First stop band for sound in a laminate of three layers

Longitudinal waves cross an infinite laminate of period 1, obeying −(p u′)′ = λ w u with λ = (2πν)². Its layers have thicknesses d = 0.3, 0.5 and 0.2, moduli p = 10, 1 and 4, and densities w = 12, 1.5 and 1. Bound the frequencies ν₁ and ν₂ at the edges of the first gap.

Bounds are rounded outwards (lower ones down, upper ones up). Percentages come from the printed numbers, and those after “at least” are rounded down.

The edges are the two lowest antiperiodic eigenvalues λⱼ = 1/xⱼ, and by Hadamard's theorem the period's transfer matrix has (2 + tr T)/4 = Π(1 − λxⱼ). A layer with r = d/p, m = wd and φ² = λrm multiplies (u, pu′) by [[cos φ, r sin φ/φ], [−λm sin φ/φ, cos φ]]. The running product T is a power series with exact rational coefficients, shown here cut short and rounded:

through layer | r | m | T₁₁ | T₁₂ | T₂₁ | T₂₂
1 | 0.03 | 3.6 | 1 − 0.054λ + 0.000486λ² | 0.03 − 0.00054λ | −3.6λ + 0.0648λ² | 1 − 0.054λ + 0.000486λ²
2 | 0.5 | 0.75 | 1 − 2.0415λ + 0.16137λ² | 0.53 − 0.064415λ | −4.35λ + 0.827175λ² | 1 − 0.264λ + 0.018282λ²
3 | 0.05 | 0.2 | 1 − 2.264λ + 0.21330λ² | 0.58 − 0.080348λ | −4.55λ + 1.2576λ² | 1 − 0.375λ + 0.032665λ²

The full, unrounded product has
(2 + tr T)/4 ≈ 1 − 0.65975 λ + 0.061492188 λ² − 0.0021886206 λ³ + 4.1751728×10⁻⁵ λ⁴ − 4.9770155×10⁻⁷ λ⁵ + …

The xⱼ are the Green's operator's eigenvalues, all positive, and Newton's identities give its traces sₙ = Σ xⱼⁿ:
s₁ = Σr Σm/4 = 0.58×4.55/4 = 0.65975
s₂ ≈ 0.65975 s₁ − 0.061492188 × 2 ≈ 0.31228569
s₃ ≈ 0.65975 s₂ − 0.061492188 s₁ + 0.0021886206 × 3 ≈ 0.17202687
s₄ ≈ 0.65975 s₃ − 0.061492188 s₂ + 0.0021886206 s₁ − 4.1751728×10⁻⁵ × 4 ≈ 0.095568533
s₅ ≈ 0.65975 s₄ − 0.061492188 s₃ + 0.0021886206 s₂ − 4.1751728×10⁻⁵ s₁ + 4.9770155×10⁻⁷ × 5 ≈ 0.053131449

Since x₁ ≤ s₁, ν₁ ≥ 0.195 (Lyapunov, Krein). The ratio sₙ/sₙ₋₁ bounds x₁ from below, being a weighted mean of the xⱼ. Likewise the roots of (s₃ − xs₂)(s₅ − xs₄) = (s₄ − xs₃)² are Ritz values, and bound x₁ and x₂ from below. From these s₂ to s₅, x² − 0.6038611x + 0.02661604 ≈ 0, so x₁ ≥ 0.55598 and x₂ ≥ 0.0478. Each leaves less of s₅ for the other: x₁⁵ + x₂⁵ ≤ s₅, with x₂ ≤ x₁, gives x₁ ≤ 0.55600 and x₂ ≤ 0.0927. The exact traces confirm all four. Without rounding, in terms of ν = 1/(2π√x), and ending at other traces, against a true gap of about 0.4771 (uncertified, from the roots of 2 + tr T):

last trace | ν₁ | ν₂ | share of the gap proved
1 | ≥ 0.195 | ≥ 0.277 | none
2 | [0.212, 0.232] | ≥ 0.292 | 12.6%
3 | [0.2134, 0.2145] | ≥ 0.386 | 35.9%
4 | [0.213442, 0.213483] | [0.481, 0.946] | 56.1%
5 | [0.2134445, 0.2134454] | [0.585, 0.728] | 77.9%
6 | [0.2134446, 0.2134447] | [0.650, 0.698] | 91.5%
7 | [0.2134446, 0.2134447] | [0.679, 0.693] | 97.6%
8 | [0.2134446, 0.2134447] | [0.6877, 0.6909] | 99.4%
9 | [0.2134446, 0.2134447] | [0.68992, 0.69062] | 99.9%

Nine traces take 39 ms and forbid 0.2134447 < ν < 0.68992, a band 105% as wide as its central frequency. By their upper bounds, the two edges supply at least 84% and 8.0% of s₁, and 99% and 0.087% of s₃. The travel time is Σ√(rm) ≈ 0.329 + 0.612 + 0.100, so Bragg's condition gives ν ≈ 0.480, inside the gap.